A one-dimensional cluster ABCD with contact forces

The real line holds one particle A of mass 1, one particle B of mass 9, one particle C of mass 3 and one particle D of mass 1. H = Σpᵢ²/2mᵢ + Σgᵢⱼδ(xᵢ − xⱼ) over six pairs (ħ = 1), where g(AB) = −2, g(AC) = −4, g(AD) = 1, g(BC) = −1, g(BD) = −4 and g(CD) = 2. Is ABCD stable, and where is the bottom E of its spectrum?

Decimal bounds, including those on the margin of stability, are rounded outwards (lower ones down, upper ones up). Percentages come from the printed bounds.

A pair of reduced mass μ has the cusp exp(−κ|x|), with κ = −μg: κ(AB) = 2 × 9/10 = 9/5, κ(AC) = 4 × 3/4 = 3, κ(AD) = −1 × 1/2 = −1/2, κ(BC) = 1 × 9/4 = 9/4, κ(BD) = 4 × 9/10 = 18/5 and κ(CD) = −2 × 3/4 = −3/2. So AB is bound at −½ × 9/5 × 2 = −9/5, AC is bound at −½ × 3 × 4 = −6, BC is bound at −½ × 9/4 × 1 = −9/8 and BD is bound at −½ × 18/5 × 4 = −36/5.

Hall–Post: the internal kinetic energy is the sum of the pairs' relative ones with weights (mᵢ + mⱼ)/14, and each weight divides that pair's energy. Dropping the AD and CD repulsion leaves E ≥ −(9/5)/(5/7) − 6/(2/7) − (9/8)/(6/7) − (36/5)/(5/7) = −2793/80 = −34.9125.

Barta: E is at least the least Hψ/ψ of any positive ψ. The product ψ of the six cusps cancels every δ, and decays in each gap at the rate a = Σκ of the pairs spanning it. With vᵢ = −∂ᵢ ln ψ/mᵢ, the twelve orderings up to reflection have
ordering | a | v | Hψ/ψ = −Σ½mv² | probability
ABCD | 43/10, 167/20, 8/5 | −43/10, −9/20, 9/4, 8/5 | −1903/100 | 0.0639
ABDC | 43/10, 167/20, 15/4 | −43/10, −9/20, 23/5, 5/4 | −577/25 | 0.0273
ACBD | 43/10, 41/20, 8/5 | −43/10, 3/4, 1/20, 8/5 | −569/50 | 0.2605
ACDB | 43/10, 41/20, 153/20 | −43/10, 3/4, −28/5, 17/20 | −1451/50 | 0.0545
ADBC | 43/10, 69/10, 15/4 | −43/10, −13/5, 7/20, 5/4 | −388/25 | 0.0330
ADCB | 43/10, 69/10, 153/20 | −43/10, −13/5, −1/4, 17/20 | −1597/100 | 0.0162
BACD | 153/20, 167/20, 8/5 | −17/20, −7/10, 9/4, 8/5 | −1237/100 | 0.0359
BADC | 153/20, 167/20, 15/4 | −17/20, −7/10, 23/5, 5/4 | −821/50 | 0.0153
BCAD | 153/20, 69/10, 8/5 | −17/20, 1/4, 53/10, 8/5 | −1867/100 | 0.0435
BDAC | 153/20, 41/20, 15/4 | −17/20, 28/5, −17/10, 5/4 | −568/25 | 0.0625
CABD | 15/4, 41/20, 8/5 | −5/4, 17/10, 1/20, 8/5 | −127/25 | 0.2987
CBAD | 15/4, 69/10, 8/5 | −5/4, −7/20, 53/10, 8/5 | −911/50 | 0.0887
The least value, in ACDB, proves E ≥ −1451/50 = −29.0200. The probabilities go as 1/Πa, and averaging with their unrounded values gives E ≤ −13.2240.

The v need not be a gradient. Squaring ∂ᵢ + mᵢvᵢ proves E ≥ −max Σ½mv² whenever the separation speeds of two neighbours, before and after their exchange, add up to at least −2g: 4 for AB, 8 for AC, −2 for AD, 2 for BC, 8 for BD and −4 for CD. The optimum rounds to this, with v reversed and negated in mirror images.
ordering | v | Σ½mv²
ABCD | −4.04, −0.35, 1.97, 1.26 | 15.3272
ABDC | −3.38, −0.33, 4.06, 0.77 | 15.3334
ACBD | −4.38, 0.33, 0.01, 3.34 | 15.3338
ACDB | −3, 0.83, −4.15, 0.52 | 15.3614
ADBC | −4.12, −3.07, 0.54, 0.76 | 15.37825
ADCB | −4.15, −1.82, −0.84, 0.94 | 15.30205
BACD | −0.96, −0.65, 2.52, 1.75 | 15.4153
BADC | −0.89, 0.06, 4.41, 1.18 | 15.3789
BCAD | −0.71, 0.22, 5.05, 0.72 | 15.3515
BDAC | −0.61, 3.67, −2.68, 1.49 | 15.33025
CABD | −2.17, 1.12, 0.17, 3.89 | 15.38665
CBAD | −1.33, −0.26, 4.69, 1.64 | 15.3004
In ACBD, for instance, AC has 4.71 + 3.29 = 8 with CABD, CB has −0.32 + 2.32 = 2 with ABCD and BD has 3.33 + 4.67 = 8 with ACDB. Hence E ≥ −15.4153.

For an upper bound, let the rate in a gap depend freely on the two groups that it separates: a = 4.1 for A–BCD, 7.4 for B–ACD, 4.6 for C–ABD, 2.6 for D–ABC, 8.4 for AB–CD, 3.1 for AC–BD and 7.1 for AD–BC.
ordering | probability, rounded to sum to 1 | v | Σ½mv² | contacts Σga
ABCD | 0.0823 | −4.1, −43/90, 29/15, 2.6 | 18.42 | −8.2 − 8.4 + 5.2 = −11.4
ABDC | 0.0465 | −4.1, −43/90, 3.8, 23/15 | 20.18 | −8.2 − 33.6 + 9.2 = −32.6
ACBD | 0.2230 | −4.1, 1/3, 1/18, 2.6 | 11.97 | −16.4 − 3.1 − 10.4 = −29.9
ACDB | 0.0784 | −4.1, 1/3, −4.3, 37/45 | 20.86 | −16.4 + 6.2 − 29.6 = −39.8
ADBC | 0.0550 | −4.1, −3, 5/18, 23/15 | 16.78 | 4.1 − 28.4 − 4.6 = −28.9
ADCB | 0.0342 | −4.1, −3, −0.1, 37/45 | 15.96 | 4.1 + 14.2 − 7.4 = 10.9
BACD | 0.0456 | −37/45, −1, 29/15, 2.6 | 12.53 | −14.8 − 33.6 + 5.2 = −43.2
BADC | 0.0258 | −37/45, −1, 3.8, 23/15 | 14.29 | −14.8 + 8.4 + 9.2 = 2.8
BCAD | 0.0539 | −37/45, 0.1, 4.5, 2.6 | 16.56 | −7.4 − 28.4 + 2.6 = −33.2
BDAC | 0.0698 | −37/45, 4.3, −1.5, 23/15 | 16.94 | −29.6 + 3.1 − 18.4 = −44.9
CABD | 0.1987 | −23/15, 1.5, 1/18, 2.6 | 8.046 | −18.4 − 6.2 − 10.4 = −35
CBAD | 0.0868 | −23/15, −5/18, 4.5, 2.6 | 17.38 | −4.6 − 14.2 + 2.6 = −16.2
The unrounded entries give E ≤ −14.2937, and sums of 3, 8 and 24 such functions give −14.4164, −14.5406 and −14.5997 (0.98 s).

Against E ≤ −14.5997, relative gaps are 139% for Hall–Post, 99% for Barta and 5.1% for the unrounded v, whose bound is −15.3472 (20 ms). Dropping the AD repulsion lowers that to −16.455. Dropping the CD repulsion lowers that to −17.553. Uncertified, the optimum's multipliers (and the trial state) give probability 0.194 (0.208) to ACBD, 0.131 (0.175) to CABD and 0.111 (0.091) to CBAD, the trial state's three likeliest orderings, while ⟨δ⟩ is 2.49 (2.35) for AB, 3.33 (3.27) for AC, 0.80 (1.07) for AD, 2.41 (2.66) for BC, 2.95 (2.95) for BD and 0.52 (0.97) for CD.

The same bound on the fragments gives thresholds of −66/5 for AC + BD, at least −11.9507 for D + ABC, at least −8.0307 for C + ABD, at least −7.2005 for A + BCD, at least −6.0001 for B + ACD, −9/5 for AB + CD and −9/8 for AD + BC. So ABCD is stable, by at least 1.3997 and at most 2.1472, against AC + BD.